Bosons with three-body repulsion on the chain with third neighbours at filling 1

Each site of the infinite chain with third neighbours (short bonds join i to i + 1, and long bonds i to i + 3) holds any number of bosons, n = b†b. A site has 2 short bonds and 2 long bonds.
H = −Σ_short K_ij − ¼ Σ_long K_ij + Σ u_i, with K_ij = b_i†b_j + h.c. and u = 2n(n − 1)(n − 2).
Bound e, the lowest energy per site at mean density ⟨n⟩ = 1.

Bounds and percentage ranges are rounded outwards (lower ends down, upper ends up). Gaps and other percentages come from the printed numbers.

Anderson's bound writes H as a sum of overlapping cluster Hamiltonians h, each at least its lowest level. A chemical potential handles the density: replacing u by v = u + 1.1n shifts e by 1.1. Each h conserves N = Σ n, so small N can be diagonalized (levels at or near the minimum are rounded down, to certified floors). For the tail of large N, h is bounded by a sum of one-site floors, since ±K_ij ≤ n_i + n_j.
A short bond has h = −K₁₂ + 0.4(v₁ + v₂). On |1, 1⟩, |2, 0⟩ (symmetrized) it is [0.88, −2; −2, 0.88]. For N = 0…4 the lowest levels are 0, −0.56, −1.1201, −1.096, −0.096. For whole n the floor is 0.8n³ − 2.4n² + 1.04n ≥ 5n − 11.88 on each end, so h ≥ 5N − 23.76, which is at least 1.24 from N = 5 on.
A long bond has 1/4 times the h of a short bond.
So e ≥ −1.1 − 1.1201 − 0.2801 ≥ −2.501.

For the star of bonds around a site, let h be 0.55u + 0.73n at the centre, plus the mean of 0.36u + 0.62n − K over its 2 short neighbours, plus the mean of 0.09u + 0.15n − 0.25K over its 2 long neighbours. For N = 0…8 the lowest levels are 0, −0.253, −0.506, −0.645, −0.704, −0.7173, −0.686, −0.594, −0.404, and none is below −0.044 from there to N = 12. For whole n the floor is 1.1n³ − 3.3n² + 1.68n ≥ 2n − 5.04 on the centre, 0.36n³ − 1.08n² + 0.53n ≥ 2n − 4.41 on each of 2 tips and 0.09n³ − 0.27n² + 0.13n ≥ 2n − 6.04 on each of 2 tips, so h ≥ 2N − 25.94, which is at least 0.06 from N = 13 on. The stars add up to H with u replaced by u + 1.5n, so e ≥ −1.5 − 0.7173 ≥ −2.218.

Trial states bound e from above. The best Gutzwiller product of one-site states that was found has probabilities P(0), P(1), … ≈ 0.274, 0.464, 0.250, 0.012, <0.001, … with |⟨b⟩| = 0.94. From its unrounded amplitudes, on-site energy 0.153 and hopping −2.19 give e ≤ −2.037. Products of clusters of 2 sites, holding 1/2 of the short bonds, give −2.065. Matrix-product states of bond dimension 2, 4, 8 and 12 give −2.116, −2.127, −2.129 and −2.129.

In the table, a cluster's bonds first have equal weights within a class, each with its share of its ends. Then each u, n and bond gets its own weight. The chemical potential is optimized for every entry. Sectors up to the listed N are certified one by one, on symmetric states, which hold the lowest level by Perron–Frobenius. Two 4-rings on one bond include any other bond among their sites. Reweighting the two 4-rings on one bond stalled, so that entry repeats the equal weights' bound. Gaps from the reweighted bounds to −2.129 are relative to T = 2.25, the size of the hopping energy in the matrix-product state.
clusters | sites | N ≤ | states in the largest sector | e ≥ (equal) | e ≥ (reweighted) | gap | seconds
bonds | 2, 2 | 24 | 13 | −2.501 | −2.501 | 17% | 0.2
4-rings | 4, 4 | 10 | 146 | −2.265 | −2.256 | 5.6% | 0.5
4 consecutive sites | 4 | 10 | 146 | −2.256 | −2.256 | 5.6% | 0.2
stars | 5 | 13 | 756 | −2.218 | −2.218 | 4.0% | 0.7
5 consecutive sites | 5 | 13 | 1204 | −2.214 | −2.212 | 3.7% | 0.7
two 4-rings on one bond | 6, 6 | 18 | 33649 | −2.204 | −2.204 | 3.3% | 140
6 consecutive sites | 6 | 15 | 7752 | −2.194 | −2.188 | 2.6% | 2
7 consecutive sites | 7 | 17 | 50556 | −2.181 | −2.173 | 2.0% | 37

Once averaged over the lattice's symmetries, a state has the same ⟨n⟩, ⟨u⟩ and ⟨K⟩ throughout each class, and reweighting exploits that. The optimum of the equally weighted 7 consecutive sites has these uncertified averages:
part | averages | its best share of the class's u or K
α: 2 sites of degree 2 | ⟨n⟩ = 1.00, ⟨u⟩ = 0.094 | 0.08
β: 2 sites of degree 3 | ⟨n⟩ = 1.01, ⟨u⟩ = 0.111 | 0.24
γ: 1 site of degree 4 | ⟨n⟩ = 0.99, ⟨u⟩ = 0.115 | 0.27
δ: 2 sites of degree 3 | ⟨n⟩ = 0.99, ⟨u⟩ = 0.112 | 0.41
2 short bonds α–β | ⟨K⟩ = 1.89 | 0.12
2 long bonds α–γ | ⟨K⟩ = 1.77 | 0.43
2 short bonds β–δ | ⟨K⟩ = 1.84 | 0.34
2 long bonds β–δ | ⟨K⟩ = 1.74 | 0.57
2 short bonds δ–γ | ⟨K⟩ = 1.83 | 0.54
After reweighting, ⟨u⟩ = 0.112 on sites, ⟨K⟩ = 1.84 on short bonds and ⟨K⟩ = 1.77 on long bonds. Leaving the weights of n, of u or of the bonds unoptimized gives −2.178, −2.178 or −2.180. With all weights free, also making equivalent sites agree on every P(n) up to n = 4 adds nothing visible. At the reweighted optimum (−2.173) the 7-site cluster has N = 7, and P(n) ≈ 0.265, 0.480, 0.246, 0.009, <0.001, … on a site of degree 4, against 0.265, 0.479, 0.246, 0.010, <0.001, … in the matrix-product state. Thus −2.173 ≤ e ≤ −2.129, and the Gutzwiller bound is too high by 4.0% to 6.1% of T.

With the hopping scaled by s, using reweighted 6 consecutive sites:
s | e ≥ | Gutzwiller e ≤ | its largest |⟨b⟩|
1/4 | −0.520 | −0.472 | 0.88
1/2 | −1.061 | −0.973 | 0.91
3/4 | −1.619 | −1.496 | 0.92
5/4 | −2.766 | −2.590 | 0.95
3/2 | −3.351 | −3.153 | 0.95
2 | −4.535 | −4.301 | 0.96
As e is concave in s, the true hopping energy at s = 1 is at least (−4.535 + 2.129)/1 = −2.406 and at most (−2.129 + 0.52)/0.75 < −2.145.